Temple's inequality for two bosons and an impurity on a pentagon

The bonds ⟨ij⟩ are 1–2, 1–5, 2–3, 3–4, 4–5. Two bosons hop with amplitude −t and an impurity with −t′. Two bosons on one site have energy U, and each boson on the impurity's site adds V. Enclose the lowest eigenvalue E₀ for
  (a) t = 3; t′ = 2; U = 12; V = −1
  (b) t = 3; t′ = 2; U = −8; V = 1

Bounds on energies and overlaps are rounded outwards (lower ones down, upper ones up). Percentages come from the rounded numbers as printed.

(a) Let ψ depend on the particles' sites, in the order named. No off-diagonal element is positive, so by Perron–Frobenius some ground state is nonnegative and has every symmetry. Up to the site permutations (1 2 3 4 5) and (1 2)(3 5), and exchanging the bosons, the amplitudes (with their weights) are ψ₁ on [1,1,1] (5), ψ₂ on [1,1,2] (10), ψ₃ on [1,1,3] (10), ψ₄ on [1,2,1] (20), ψ₅ on [1,2,3] (20), ψ₆ on [1,2,4] (10), ψ₇ on [1,3,1] (20), ψ₈ on [1,3,2] (10), ψ₉ on [1,3,4] (20). The weight w counts the configurations that share an amplitude. H is symmetric for the squared norm Σ wψ², and ⟨H⟩ = Σ wψ(Hψ)/Σ wψ². On the amplitudes, H acts as
  (Hψ)₁ = 10ψ₁ − 4ψ₂ − 12ψ₄
  (Hψ)₂ = −2ψ₁ + 12ψ₂ − 2ψ₃ − 6ψ₄ − 6ψ₅
  (Hψ)₃ = −2ψ₂ + 10ψ₃ − 6ψ₅ − 6ψ₆
  (Hψ)₄ = −3ψ₁ − 3ψ₂ − 3ψ₄ − 2ψ₅ − 3ψ₇ − 3ψ₈
  (Hψ)₅ = −3ψ₂ − 3ψ₃ − 2ψ₄ − 2ψ₆ − 3ψ₇ − 3ψ₉
  (Hψ)₆ = −6ψ₃ − 4ψ₅ − 6ψ₉
  (Hψ)₇ = −3ψ₄ − 3ψ₅ − 4ψ₇ − 2ψ₈ − 5ψ₉
  (Hψ)₈ = −6ψ₄ − 4ψ₇ − 6ψ₉
  (Hψ)₉ = −3ψ₅ − 3ψ₆ − 5ψ₇ − 3ψ₈ − 2ψ₉

Delete row and column 7. What is left maps (3, 3, 3, 4, 4, 5, 4, 4) to (−30, −24, −30, −50, −48, −58, −48, −47), so none of its levels is below the smallest entry-by-entry ratio of the second vector to the first (Barta). By interlacing, the second level of these equations is at least β = −25/2. Then ⟨(H − E₀)(H − β)⟩ ≥ 0 gives E₀ ≥ ⟨H⟩ − σ²/(β − ⟨H⟩), for a state of variance σ² with ⟨H⟩ < β (Temple), while E₀ ≤ ⟨H⟩.

ψ = (1, 1, 1, 2, 2, 2, 3, 3, 3) has Hψ = (−18, −16, −16, −34, −32, −32, −45, −42, −42), and
  ⟨ψ|ψ⟩ = 5 + 10 + 10 + 80 + 80 + 40 + 180 + 90 + 180 = 675
  ⟨ψ|Hψ⟩ = −90 − 160 − 160 − 1360 − 1280 − 640 − 2700 − 1260 − 2520 = −10170
  ⟨Hψ|Hψ⟩ = 1620 + 2560 + 2560 + 23120 + 20480 + 10240 + 40500 + 17640 + 35280 = 154000
So ⟨H⟩ = −10170/675 = −226/15 ≤ −15.0666 and σ² = 154000/675 − (10170/675)² ≈ 1.1437. In terms of the three sums, Temple's bound is (β⟨ψ|Hψ⟩ − ⟨Hψ|Hψ⟩)/(β⟨ψ|ψ⟩ − ⟨ψ|Hψ⟩), so E₀ ≥ [−(25/2)·(−10170) − 154000]/[−(25/2)·675 + 10170] ≥ −15.5123.

ψ = (7, 6, 6, 12, 11, 11, 15, 14, 14) has Hψ = (−98, −92, −84, −184, −169, −164, −227, −216, −211), and
  ⟨ψ|ψ⟩ = 245 + 360 + 360 + 2880 + 2420 + 1210 + 4500 + 1960 + 3920 = 17855
  ⟨ψ|Hψ⟩ = −3430 − 5520 − 5040 − 44160 − 37180 − 18040 − 68100 − 30240 − 59080 = −270790
  ⟨Hψ|Hψ⟩ = 48020 + 84640 + 70560 + 677120 + 571220 + 268960 + 1030580 + 466560 + 890420 = 4108080
So ⟨H⟩ = −270790/17855 ≤ −15.1660 and σ² = 4108080/17855 − (270790/17855)² ≈ 0.0707. Then E₀ ≥ [−(25/2)·(−270790) − 4108080]/[−(25/2)·17855 + 270790] ≥ −15.1926. This state's squared overlap with the ground state is at least (β − ⟨H⟩)/(β − E₀) (Eckart), and so by the lower bound at least 0.990.

Hence −15.1926 ≤ E₀ ≤ −15.1660, a gap of 0.19% of the trial energy's depth below the best unsymmetrized configuration (at −1). Numerically (uncertified) E₀ ≈ −15.1698, so the lower bound has 86% of the slack.

(b) Now
  (Hψ)₁ = −6ψ₁ − 4ψ₂ − 12ψ₄
  (Hψ)₂ = −2ψ₁ − 8ψ₂ − 2ψ₃ − 6ψ₄ − 6ψ₅
  (Hψ)₃ = −2ψ₂ − 10ψ₃ − 6ψ₅ − 6ψ₆
  (Hψ)₄ = −3ψ₁ − 3ψ₂ − ψ₄ − 2ψ₅ − 3ψ₇ − 3ψ₈
  (Hψ)₅ = −3ψ₂ − 3ψ₃ − 2ψ₄ − 2ψ₆ − 3ψ₇ − 3ψ₉
  (Hψ)₆ = −6ψ₃ − 4ψ₅ − 6ψ₉
  (Hψ)₇ = −3ψ₄ − 3ψ₅ − 2ψ₇ − 2ψ₈ − 5ψ₉
  (Hψ)₈ = −6ψ₄ − 4ψ₇ − 6ψ₉
  (Hψ)₉ = −3ψ₅ − 3ψ₆ − 5ψ₇ − 3ψ₈ − 2ψ₉

Delete row and column 5. What is left maps (5, 4, 3, 3, 2, 2, 3, 2) to (−82, −66, −50, −45, −30, −29, −38, −29), so β = −50/3.

ψ = (3, 4, 4, 2, 2, 2, 1, 1, 1) has Hψ = (−58, −70, −72, −33, −38, −38, −21, −22, −22), and
  ⟨ψ|ψ⟩ = 45 + 160 + 160 + 80 + 80 + 40 + 20 + 10 + 20 = 615
  ⟨ψ|Hψ⟩ = −870 − 2800 − 2880 − 1320 − 1520 − 760 − 420 − 220 − 440 = −11230
  ⟨Hψ|Hψ⟩ = 16820 + 49000 + 51840 + 21780 + 28880 + 14440 + 8820 + 4840 + 9680 = 206100
So ⟨H⟩ = −11230/615 = −2246/123 ≤ −18.2601 and σ² = 206100/615 − (11230/615)² ≈ 1.6884. Then E₀ ≥ [−(50/3)·(−11230) − 206100]/[−(50/3)·615 + 11230] = −2840/147 ≥ −19.3198.

ψ = (11, 14, 15, 7, 8, 8, 5, 5, 5) has Hψ = (−206, −254, −274, −128, −147, −152, −90, −92, −98), and
  ⟨ψ|ψ⟩ = 605 + 1960 + 2250 + 980 + 1280 + 640 + 500 + 250 + 500 = 8965
  ⟨ψ|Hψ⟩ = −11330 − 35560 − 41100 − 17920 − 23520 − 12160 − 9000 − 4600 − 9800 = −164990
  ⟨Hψ|Hψ⟩ = 212180 + 645160 + 750760 + 327680 + 432180 + 231040 + 162000 + 84640 + 192080 = 3037720
So ⟨H⟩ = −164990/8965 ≤ −18.4037 and σ² = 3037720/8965 − (164990/8965)² ≈ 0.1426. Then E₀ ≥ [−(50/3)·(−164990) − 3037720]/[−(50/3)·8965 + 164990] ≥ −18.4859. This state's squared overlap with the ground state is at least 0.954.

Hence −18.4859 ≤ E₀ ≤ −18.4037, a gap of 0.79% of the trial energy's depth below the best unsymmetrized configuration (at −8). Numerically E₀ ≈ −18.4140, so the lower bound has 87% of the slack.